Rotational levels of ¹³⁸Ba¹⁶O⁻ up to J = 80

For the ²Σ⁺ state of ¹³⁸Ba¹⁶O⁻, with electron spin ignored, let ρ = r/(2.013 Å) > 0 be the scaled bond length and z = 1 − 1/ρ. At rotational quantum number J, in cm⁻¹,

H_J = 0.2902(−d²/dρ² + J(J + 1)/ρ²) + V, V = 304600z² − 210000z³ − 455000z⁴ − 540000z⁵ + 11000000z⁶.

The constant B = 0.2902 belongs to the reduced mass 14.333 u. V was fitted to CCSD(T)/def2-TZVPPD energies from 1.78 to 2.33 Å (rms error 2 cm⁻¹ about its unrounded minimum) and made to keep a single well outside that range; the rounded numbers define H_J.

Bound the lowest eigenvalue E(J) for J ≤ 80, and the rotational constant B₀ = 0.2902⟨1/ρ²⟩ of the J = 0 state. All claims are about this model, not about experiment.

Bounds, including the coefficients of linear ones, the range of B₀'s percentage change and any figure marked "at least", are rounded outwards (lower ones down, upper ones up). Gaps and percentages come from the printed numbers.

By Sturm's theorem V ≥ 256800(z − 0.0002)² − 0.07 for all z < 1. The right side is Kratzer's potential, 256800/ρ² − 513497.3/ρ + 256697.2. Its 1/ρ² term joins the centrifugal one, leaving a Coulomb problem at any J. With g = 256800/0.2902 = 884906.961 and n = ½ + √(g + (J + ½)²),

E(J) ≥ 256800·0.9998²·(1 − g/n²) − 0.07.

At J = 0, n = 941.195068 and E ≥ 272.6; at J = 80, n = 944.633047 and E ≥ 2135.7. The curve 257000(z − 0.0003)² − 1, also under V and with its own g = 885596.141, gives a lower bound β on the next level when n is raised by 1.

Trial functions ρ^p exp(−bρ) have rational moments. For J = 0 take p = 1021.5 and b = 1020, so that (2043 − k)⟨zᵏ⁺¹⟩ = (3 − 2k)⟨zᵏ⟩ + k⟨zᵏ⁻¹⟩ and ⟨z⟩ = 0.00147, ⟨z²⟩ = 0.0004904351, ⟨z³⟩ = 1.199×10⁻⁶, ⟨z⁴⟩ = 7.195×10⁻⁷, ⟨z⁵⟩ = 5.87×10⁻¹⁰ and ⟨z⁶⟩ = 1.76×10⁻⁹. The kinetic energy is 0.2902·1020²/2042 = 147.8570 and ⟨V⟩ = 149.3865 − 0.2517 − 0.3274 − 0.0003 + 0.0194. The sum ε, rounded up below, is an upper bound, and with the variance σ² Temple's lower bound is ε − σ²/(β − ε).

J | Kratzer's bound | p | b | ε | σ² | β | Temple's bound
0 | 272.6 | 1021.5 | 1020 | 296.684 | 32.3 | 815.9 | 296.621
20 | 394.2 | 1021.9 | 1020 | 418.217 | 32.0 | 937 | 418.154
40 | 746.7 | 1023.1 | 1020 | 770.686 | 31.9 | 1288.4 | 770.623
60 | 1328.3 | 1021.1 | 1016 | 1352.471 | 32.5 | 1868 | 1352.407
80 | 2135.7 | 1017.8 | 1010 | 2160.898 | 34.3 | 2672.7 | 2160.830

At J = 80 the gap between the bounds, relative to the rotational energy 1864, is 1.4% with Kratzer's curve (200 ms) and 0.0036% with Temple's (60 ms, given β). Mixing in the powers ρ^(p−2) to ρ^(p+2) gives [2160.877757, 2160.877764], or 3.8×10⁻⁷% (4 ms, given β, p and b), and with ρ^(p−4) to ρ^(p+4) the gap is 5.4×10⁻⁸% (7 ms). Those nine functions give 296.665438 ≤ E(0) ≤ 296.665439, 418.197944 ≤ E(20) ≤ 418.197945, 770.666838 ≤ E(40) ≤ 770.666839, 1352.452208 ≤ E(60) ≤ 1352.452209 and 2160.877762 ≤ E(80) ≤ 2160.877763.

H_J is linear in λ = J(J + 1), so E is a minimum of linear functions and concave in λ. It lies above the chord from λ = 0 to 6480, and below the line given by the J = 0 trial function, whose ⟨1/ρ²⟩ is 2040²/(2043·2042). For all 81 values of J at once,

296.665 + 0.287687λ ≤ E(J) ≤ 296.684 + 0.289491λ.

At J = 40 (λ = 1640) this reads 768.47168 ≤ E ≤ 771.44924. The chord loses 2.2 there, against 24 for Kratzer's curve.

B₀ is the slope at λ = 0, so it lies between the slopes of the chords on either side. The operator is just as well defined for the unphysical λ = ±¼. Thirteen functions give E ≥ 296.593068190 at λ = −¼, E ≤ 296.665438078 at 0 and E ≥ 296.737807929 at ¼, so 0.28947940 ≤ B₀ ≤ 0.28947956. Zero-point motion thus changes the rotational constant of ¹³⁸Ba¹⁶O⁻ by −0.2484% to −0.2482%. Dunham's first-order estimate, with ω = 2√(0.2902·304600) and a₁ = −210000/304600 − 2, is B + 3B²(1 + a₁)/ω = 0.28948219, too high by at least 2.6×10⁻⁶.

Concavity also makes the rigid rotor E(0) + B₀λ an upper bound. Its certified excess, beside the usual centrifugal estimate (0.2902²/304600)λ², is:

J | excess | estimate
20 | [0.048841, 0.048911] | 0.0487712
40 | [0.74481, 0.74508] | 0.74362
60 | [3.70783, 3.70843] | 3.70363
80 | [11.6141, 11.6153] | 11.60954

At J = 80 the estimate is too low by at least 0.0045.

Gaps and ratios use the printed bounds unless stated. Intermediate decimals and uncertified values are each rounded from full precision.